Choosing N-representability conditions beyond P, Q and G: 6 electrons in 6 orbitals of the molecule COC(N)=C=O with its C3–C5 bond stretched to 2.30 Å

The molecule C₃H₅NO₂ (SMILES COC(N)=C=O, with its heavy atoms numbered from the left), with its C3–C5 bond stretched from 1.31 to 2.30 Å. Its heavy atoms lie in the xy plane. Bond lengths in Å: C5–O6 1.17. We keep 6 electrons in 6 localized RHF/6-31G orbitals, and freeze the other 40. Filled in the mean field: 1 = sp(C5), 2 = πz(C5–O6), 3 = π(C5–O6). Empty: 4 = πz*(C5–O6), 5 = π*(C5–O6), 6 = p(C3).

H = Σ h_pq E_pq + ½ Σ (pq|rs)(E_pq E_rs − δ_qr E_ps), where E_pq = a_p†a_q + b_p†b_q, and a and b annihilate up and down electrons. Our bounds are for this finite model, defined by these rounded integrals, with h_pq = h_qp, (pq|rs) = (qp|rs) = (rs|pq) and all others zero. Repulsion integrals under 2 were replaced by their mean field. All energies are in millihartree.
h11 = −2645, h22 = −3100, h33 = −3093, h44 = −2532, h55 = −2614, h66 = −1118, h13 = 2, h16 = −259, h24 = 143, h35 = 143, h56 = 5
(11|11) = 620, (11|22) = 352, (11|33) = 356, (11|44) = 490, (11|55) = 499, (11|66) = 340, (22|22) = 640, (22|33) = 580, (22|44) = 493, (22|55) = 482, (22|66) = 190, (33|33) = 629, (33|44) = 463, (33|55) = 516, (33|66) = 191, (44|44) = 535, (44|55) = 505, (44|66) = 265, (55|55) = 569, (55|66) = 247, (66|66) = 599
(12|12) = 17, (13|13) = 19, (14|14) = 69, (15|15) = 73, (16|16) = 44, (23|23) = 27, (24|24) = 135, (25|25) = 13, (34|34) = 13, (35|35) = 146, (45|45) = 23, (46|46) = 7, (56|56) = 6
(11|16) = 79, (11|24) = 102, (11|35) = 108, (22|16) = 47, (22|24) = −122, (22|35) = −107, (33|16) = 48, (33|24) = −99, (33|35) = −119, (44|16) = 69, (44|24) = 26, (44|35) = 20, (44|56) = 2, (55|15) = 2, (55|16) = 76, (55|24) = 14, (55|35) = 25, (55|36) = 2, (55|56) = 2, (66|13) = 2, (66|15) = 2, (66|16) = −62, (66|24) = 41, (66|35) = 41, (66|56) = 2
(12|14) = 34, (12|26) = 4, (12|46) = 10, (13|15) = 36, (13|36) = 5, (13|56) = 10, (14|26) = 9, (14|46) = 19, (15|36) = 9, (15|56) = 20, (16|24) = 19, (16|35) = 21, (23|25) = −9, (23|34) = −8, (23|45) = 16, (24|35) = 114, (25|34) = 13, (25|45) = 4, (26|46) = 3, (34|45) = 5, (36|56) = 3

How cheaply can we bound the energy E of the lowest singlet to within 0.4? The variational 2-RDM (two-electron reduced density matrix) lower bound, or bootstrap, is a semidefinite program. Its unknowns are the one- and two-body moments (expectation values), and it minimizes ⟨H⟩ under conditions that the true state meets. The moments that it finds, the minimizer, need not be those of any state. They can be taken real, and averaged over spin rotations and the changes of orbitals' signs that leave H unchanged. We start with the sum rules ⟨N⟩ = 6, ⟨E_pq N⟩ = 6⟨E_pq⟩ and ⟨S²⟩ = 0, and with ⟨O†O⟩ ≥ 0 for every O that removes two electrons (the P condition), adds two (Q) or moves one (G). At each step we try further conditions, going on to larger ones, up to a limit, if none gains much. We shortlist them by their results, and from that list keep the cheapest that meets the target, or else the cheapest that gains at least nine tenths as much as the best.

For orbital 1, say, α1 = a1†a1, β1 = b1†b1, α1′ = 1 − α1, n1 = E11, m1 = 2 − n1, S1 is its spin, and z1, s1 and d1 project on zero, single and double occupation. A configuration lists the number of electrons in each orbital. The upper bound comes from a trial state, here the lowest singlet eigenvector, at −10841.946. Its main configurations, with their weights rounded down, are 222000 93.1%, 211110 2.3%, 220020 1.4%, 202200 1.1%, 022020 0.47%, 022200 0.45%. Numbers are computed in floating point unless they are called proved. Proved bounds are rounded outwards. Unproved energies and gains can be off by 1 in their last digit, as we round them so that they add up. Working uses the printed numbers, an expectation value given without working uses the unrounded moments, and a 0 may be a small number rounded.

Step 1. P, Q and G give −10847.863, which leaves a gap of 5.917. We show a few of the moments, rounded, in units of 10⁻⁴. We mostly pick ones that differ a lot from the trial state's, or that a test below depends on.
moment | meaning | trial state | minimizer
z1 | sp(C5) empty | 109 | 137
m1m2 | holes in sp(C5) times holes in πz(C5–O6) | 22 | 242
m1m3 | holes in sp(C5) times holes in π(C5–O6) | 25 | 248
S1·S2 | spin correlation of sp(C5) and πz(C5–O6) | −5 | −28
S1·S3 | spin correlation of sp(C5) and π(C5–O6) | −7 | −26
E42² | a pair from πz(C5–O6) to πz*(C5–O6) | −2082 | −2322
E42E53 | electrons from πz(C5–O6) to πz*(C5–O6) and from π(C5–O6) to π*(C5–O6) | −2896 | −3048
Against the trial state, the minimizer changes the terms of H that move no electrons by +7.50. Among the others, it saves most on moving two electrons from πz(C5–O6) and π(C5–O6) to πz*(C5–O6) and π*(C5–O6) (−3.72), then a pair from πz(C5–O6) to πz*(C5–O6) (−3.23), then a pair from π(C5–O6) to π*(C5–O6) (−3.21).
With K = n4 + n5 + n6 electrons excited, ⟨K(K − 1)⟩/⟨K⟩ would be 1 for double excitations alone. It is 1.07 in the trial state and 1.59 in the minimizer, whose excitations come in larger bunches.

Erdahl's T1 condition is ⟨O†O + OO†⟩ ≥ 0 for any sum O of products of three annihilators. The three-body terms cancel. T2 is like T1, but for products of a creator followed by two annihilators. The negative eigenvalues of the whole T1 matrix, over spin orbitals, add up to −1363 in those units, with most weight on products of the orbitals 145 (19%), 236 (6%), 335 (5%) and 355 (4%). Those of T2 add up to −7271, led by 3†14 (6%), 1†23 (5%), 2†15 (4%) and 2†14 (3%).

To find the numbered tests, we scan thousands of simple inequalities at the minimizer, and pick a few that it breaks, favouring short ones with a large estimated gain. For contrast, we sometimes add one that it meets.

(1) The spin of sp(C5) can't pair fully with πz(C5–O6), π(C5–O6) and p(C3) at once. They have spin j ≤ 3/2, and its product with a spin ½ is at least −(j + 1)/2. So S1·(S2 + S3 + S6) ≥ −(5/4) s1.
⟨(5/4) s1 + S1·S2 + S1·S3 + S1·S6⟩ = (5/4)(18) + (−28) + (−26) + (−6) = −37.5, which is impossible. The trial state gives 7.6. Mixing in 37.5/45.1 ≈ 83% of the trial state would repair it, so alone it can close at most that much of the gap.

(2) X = n4 − m2, the electrons in πz(C5–O6) and πz*(C5–O6) less 2, takes integer values, so X² ≥ X.
⟨X⟩ = ⟨n4 − m2⟩ = 721 − 618 = 103
⟨X²⟩ = ⟨m2 + n4 + 2 z2 + 2 d4 − 2 m2n4⟩ = 618 + 721 + 2(158) + 2(253) − 2(998) = 165
⟨½X(X − 1)⟩ = ½(165) − ½(103) = 31, so it holds. The trial state gives 54.

(3) W = 3 S1·S3 + 2 S1·S2 vanishes unless sp(C5) has an unpaired electron. If only orbital 3 has one too, W ≥ −9/4, and if only 2 has, W ≥ −3/2. If both have, W is 5/4 in the quartet and −5/4 ± ½√7 in the doublets. So, rounding down, W ≥ −(21/8) s1.
⟨(21/8) s1 + 3 S1·S3 + 2 S1·S2⟩ = (21/8)(18) + 3(−26) + 2(−28) ≈ −87, which is impossible. The trial state gives 22.9. So alone it can close at most 87/109.9 ≈ 79% of the gap.

Braces limit O to some orbitals. Three sets in braces give the orbitals for each of O's three factors. Doublet or quartet limits O to that spin. We can ask that a few orbitals have a positive reduced density matrix, with only the electron numbers and spins that the other orbitals can complete. Its higher moments are new unknowns, shared with any other condition on those orbitals. A triangle inequality says that the probabilities of an occupation pattern on three spin orbitals and of its opposite have a nonnegative sum.
A condition's cost is its number of Lagrange multipliers: one for an equation or inequality, and r(r + 1)/2 for each spin block with r rows, which makes 2034 for P, Q and G. Its least eigenvalue is that of its matrix at the current minimizer, in the moments' units, with a row for each distinct product of operators. Its gain is the rise in the bound when we add it and solve again. A density matrix has a row for each allowed state. Higher moments are chosen to make the least eigenvalue as large as possible, even where kept conditions share them.
To search for good orbitals for a type of condition, we estimate the gains of many choices, solve with up to three of the most promising, and list the best. Other candidates may just take the orbitals of a numbered test. In all we solve with 18 conditions, and list 9.
condition | cost | least eigenvalue | gain
(3) alone | 1 | – | 0.421
(1) alone | 1 | – | 0.573
T1 on {1,3,5} | 37 | −26 | 0.125
density matrix of {1,4,5} | 105 | −2.8 | 0.844
(3) for every choice of orbitals | 120 | – | 0.500
T2 on {1,6}†{1}{2,3,4,5} | 172 | −46 | 1.184
quartet T2 on {1,2,3,4}†{1,3,5}{2,3,5} | 300 | −61 | 1.230
doublet T1 on {1,6}{2,4}{2,3,4,5} | 300 | −73 | 1.464
all triangle inequalities | 440 | −9.2 | 0.359
We keep doublet T1 on {1,6}{2,4}{2,3,4,5}, and the gap falls to 4.453.

Step 2.
moment | meaning | trial state | minimizer
z1 | sp(C5) empty | 109 | 129
m1m2 | holes in sp(C5) times holes in πz(C5–O6) | 22 | 151
m3n5 | holes in π(C5–O6) times electrons in π*(C5–O6) | 923 | 1135
n4n5 | electrons in πz*(C5–O6) times electrons in π*(C5–O6) | 312 | 494
E53² | a pair from π(C5–O6) to π*(C5–O6) | −2348 | −2657
⟨K(K − 1)⟩/⟨K⟩ is 1.38, against 1.07 in the trial state.

The negative eigenvalues of T1 add up to −655, led by 355 (12%), 244 (12%), 135 (8%) and 155 (8%). Those of T2 add up to −4039, led by 2†15 (5%), 3†14 (5%), 4†35 (4%) and 5†24 (4%).

(4) The spin of π*(C5–O6) can couple to sp(C5) only while that holds one electron, and S1·S5 is −¾ in a singlet and ¼ in a triplet. So S1·S5 ≤ ¼ s1.
⟨¼ s1 − S1·S5⟩ = ¼(6) − 7 = −5.5, which is impossible. The trial state gives 3.4.

(5) This tests the amplitude for moving a pair from sp(C5) to π*(C5–O6) with the T1 operators u = a3a5b5 and v = a1b1a3, writing (u,v) for ⟨u†v + vu†⟩.
(u,u) = ⟨α3α5β5 + α3′α5′β5′⟩ = ⟨α3′ − α3′α5 − α3′β5 + α5β5⟩ = 340 − 340 − 228 + 253 = 25
(v,v) = ⟨α1β1α3 + α1′β1′α3′⟩ = ⟨1 − α1′ − β1′ − α3′ + α1′β1′ + α1′α3′ + β1′α3′⟩ = 10000 − 131 − 131 − 340 + 129 + 32 + 35 = 9594
(u,v) = ⟨a5†b5†b1a1⟩ = −758
For O = 13u + v, (O,O) = 169(25) + 9594 + 26(−758) = −5889, which is impossible. The trial state gives 940.

Occupation probabilities are only the diagonal of a density matrix: each pattern of up and down electrons on the orbitals gets a nonnegative probability.
We solve with 22 conditions, and list 12.
condition | cost | least eigenvalue | gain
(5) with any coefficients | 3 | −34 | 0.472
density matrix of {1,5} | 15 | −2.7 | 0.050
(4) for every choice of orbitals | 30 | – | 0.057
occupation probabilities of {1,3,5} | 36 | −0.45 | 0.089
T1 on {1,3,5} | 37 | −35 | 0.551
quartet T2 on {4,5}†{2,4,5}{3,4,5} | 78 | −27 | 0.441
density matrix of {1,3,5} | 105 | −2.5 | 0.758
T1 on {1,3,5,6} | 220 | −38 | 0.658
quartet T2 on {1,2,3,4}†{1,3,5}{2,3,5} | 300 | −34 | 0.461
T2 on {3,4,5}†{2,3}{4,5} | 378 | −27 | 0.573
doublet T1 on {2,5}{1,2,3,4}{1,2,3,4} | 406 | −48 | 0.838
all triangle inequalities | 440 | −7.2 | 0.080
The last addition has raised the gain of T1 on {1,3,5} from 0.125 to 0.551. We keep the density matrix of {1,3,5}, and the gap falls to 3.695.

Step 3.
moment | meaning | trial state | minimizer
m1m2 | holes in sp(C5) times holes in πz(C5–O6) | 22 | 144
m2n4 | holes in πz(C5–O6) times electrons in πz*(C5–O6) | 786 | 975
E41² | a pair from sp(C5) to πz*(C5–O6) | −1345 | −1464
E42² | a pair from πz(C5–O6) to πz*(C5–O6) | −2082 | −2453
E53² | a pair from π(C5–O6) to π*(C5–O6) | −2348 | −2686
⟨K(K − 1)⟩/⟨K⟩ is 1.34, against 1.07 in the trial state.

The negative eigenvalues of T1 add up to −467, led by 244 (11%), 224 (8%), 155 (8%) and 144 (7%). Those of T2 add up to −3030, led by 2†15 (5%), 1†24 (4%), 3†14 (4%) and 1†23 (4%).

(6) This tests the amplitude for moving a pair from sp(C5) to πz*(C5–O6) with the T1 operators u = a2a4b4, v = a3a4b5, w = a2a5b5 and x = a1b1a2.
(u,u) = ⟨α2α4β4 + α2′α4′β4′⟩ = ⟨α2′ − α2′α4 − α2′β4 + α4β4⟩ = 37
(v,v) = ⟨α3α4β5 + α3′α4′β5′⟩ = ⟨α3′ − α3′α4 − α3′β5 + α4β5⟩ = 178
(w,w) = ⟨α2α5β5 + α2′α5′β5′⟩ = ⟨α2′ − α2′α5 − α2′β5 + α5β5⟩ = 380
(x,x) = ⟨α1β1α2 + α1′β1′α2′⟩ = ⟨1 − α1′ − β1′ − α2′ + α1′β1′ + α1′α2′ + β1′α2′⟩ = 9634
(u,v) = ⟨a3†b5†b4a2⟩ = −31
(u,w) = ⟨a5†b5†b4a4⟩ = 70
(u,x) = ⟨a4†b4†b1a1⟩ = −732
(v,w) = ⟨a2†a5†a4a3⟩ = −234
(v,x) = 0
(w,x) = ⟨a5†b5†b1a1⟩ = −723
For O = 10u + 5v + 3w + x, (O,O) = 100(37) + 25(178) + 9(380) + 9634 + 100(−31) + 60(70) + 20(−732) + 30(−234) + 10(0) + 6(−723) = −3694, which is impossible. The trial state gives 638.

(7) An orbital that is empty or doubly occupied acts as a spin ½ (Anderson's pseudospin), which adding a pair flips. W = ¼[(n1 − 1)(n2 − 1) + (E12² + E21²)] is a product of the pseudospins of sp(C5) and πz(C5–O6). It is ¼ or −¾ if neither is singly occupied, and otherwise 0. So W ≤ ¼(1 − s2).
⟨¼(1 − s2) − W⟩ = ⟨¼ m1 + ½ z2 − ¼ m1m2 − ½ E21²⟩ = ¼(257) + ½(173) − ¼(144) − ½(198) = 15.75, so it holds. The trial state gives 44.

We solve with 28 conditions, and list 12. From a long list like this one we also drop some at random, but never the best of all.
condition | cost | least eigenvalue | gain
(6) with any coefficients | 10 | −28 | 0.449
density matrix of {1,2} | 15 | 0.35 | 0.000
occupation probabilities of {1,2,4} | 36 | 0.07 | 0.000
quartet T2 on {2,4}†{2,4,5}{3,4,5} | 78 | −13 | 0.141
T2 on {1,4}†{1,4}{2,4} | 126 | −16 | 0.253
T1 on {2,3}{1,4,5}{1,4,5} | 192 | −35 | 0.544
T1 on {1,2,4,6} | 220 | −21 | 0.148
doublet T1 on {2,5}{1,2,3,4}{1,2,3,4} | 406 | −32 | 0.370
doublet T1 on {3,5}{1,2,3,4}{1,2,3,4} | 406 | −39 | 0.347
T1 on {1,4,5}{1,4,5}{2,3,5,6} | 616 | −39 | 0.821
quartet T2 on {1,3,4,5}†{1,3,4,5}{2,3,4,5} | 820 | −21 | 0.896
T1 on {1,2,3,4,5} | 875 | −44 | 0.772
We keep T1 on {1,4,5}{1,4,5}{2,3,5,6}, and the gap falls to 2.874.

Step 4.
moment | meaning | trial state | minimizer
m2 | holes in πz(C5–O6) | 533 | 582
m3 | holes in π(C5–O6) | 604 | 659
n5 | electrons in π*(C5–O6) | 709 | 775
E42² | a pair from πz(C5–O6) to πz*(C5–O6) | −2082 | −2305
E53² | a pair from π(C5–O6) to π*(C5–O6) | −2348 | −2583
Against the trial state, the minimizer changes the terms of H that move no electrons by +6.34. Among the others, it saves most on moving a pair from π(C5–O6) to π*(C5–O6) (−3.43), then a pair from πz(C5–O6) to πz*(C5–O6) (−3.00).

The negative eigenvalues of T1 add up to −88, led by 155 (13%), 144 (12%), 116 (9%) and 136 (9%). Those of T2 add up to −1019, led by 3†35 (3%), 3†25 (3%), 5†34 (3%) and 4†24 (3%).

T2′ extends T2 by letting each of its two squares add its own single annihilators, on any of the same orbitals, to O.
We solve with 26 conditions, and list 12.
condition | cost | least eigenvalue | gain
occupation probabilities of {1,2,4} | 36 | 0.21 | 0.000
density matrix of {1,2,4} | 105 | −0.43 | 0.080
T1 on {2,3,4,5} | 220 | −2.5 | 0.028
quartet T2 on {2,3,4,5} | 300 | −8.6 | 0.097
T2 on {4,5}†{2,3}{3,4,5} | 308 | −7.3 | 0.057
all triangle inequalities | 440 | 3.4 | 0.000
density matrix of {2,3,4,5} | 860 | −0.65 | 1.053
doublet T1 on {1,4,5}{4,5,6}{1,2,3,6} | 1081 | −4.9 | 0.160
density matrices of {1,2,4,6} and {2,3,4,5} | 1720 | −0.65 | 1.307
T2′ on {1,2,3,4,5,6}†{1,2,3}{1,2,3} | 2382 | −9.7 | 0.567
doublet T1 | 2485 | −14 | 0.479
all of T1 | 2695 | −14 | 0.479
We keep the density matrices of {1,2,4,6} and {2,3,4,5}, and the gap falls to 1.567.

Step 5.
moment | meaning | trial state | minimizer
m1 | holes in sp(C5) | 239 | 258
n6 | electrons in p(C3) | 35 | 53
S1·S6 | spin correlation of sp(C5) and p(C3) | −6 | −16
E53² | a pair from π(C5–O6) to π*(C5–O6) | −2348 | −2413
E61E53 | electrons from sp(C5) to p(C3) and from π(C5–O6) to π*(C5–O6) | −437 | −712

The negative eigenvalues of T1 add up to −56, led by 136 (12%), 345 (11%), 145 (8%) and 135 (7%). Those of T2 add up to −445, led by 5†36 (5%), 3†35 (4%), 5†35 (4%) and 1†15 (4%).

We solve with 17 conditions, and list 12.
condition | cost | least eigenvalue | gain
occupation probabilities of {1,2,3} | 36 | 0.32 | 0.000
all triangle inequalities | 440 | 4.1 | 0.000
density matrix of {2,3,4,5} | 860 | 0 | 0.000
T1 on {1,3,4,5,6} | 875 | −2.8 | 0.058
quartet T2 on {1,2,4,5}†{1,3,4,5,6}{2,3,4,5,6} | 1830 | −3.2 | 0.117
doublet T1 | 2485 | −4.7 | 0.174
all of T1 | 2695 | −4.7 | 0.174
T2 on {1,2,3,4,6}†{3,5}{1,2,3,4,5,6} | 6085 | −5.1 | 0.120
T2 on {3,4,5,6}†{2,3,5,6}{1,3,4,5,6} | 9346 | −5.1 | 0.143
T2′ on {1,3,4,5,6} | 10455 | −7.7 | 0.199
all of T2 | 27531 | −16 | 1.357
all of T2′ | 30201 | −26 | 1.357
The last addition has cut the gain of the density matrix of {2,3,4,5} from 1.053 to 0.000. We keep all of T2, and the gap falls to 0.210.

These five additions cost 30272, and meet the target. Leaving out each addition in turn would lose 0.000, 0.000, 0.000, 0.103 and 1.357. So the density matrices of {1,2,4,6} and {2,3,4,5}, the costliest that the target can spare, could now be dropped, which would save 1720 and leave a gap of 0.313. For comparison, P, Q and G would leave 2.433 with all of T1 at a cost of 2695, or 0.313 with all of T2′ at a cost of 30201.

For the conditions that we kept, the Lagrange multipliers write H as a constant plus terms with nonnegative expectation values (a sum-of-squares certificate, too long to print). Rounding them and the trial state, checking in exact arithmetic and rounding the result outwards proves −10842.156 ≤ E ≤ −10841.945.
Evaluating the certificate in the trial state shows where the remaining gap is, rounded so as to add up: 0.005 in Q, 0.071 in the density matrices of {1,2,4,6} and {2,3,4,5} and 0.134 in all of T2. The other conditions have under 0.001 each.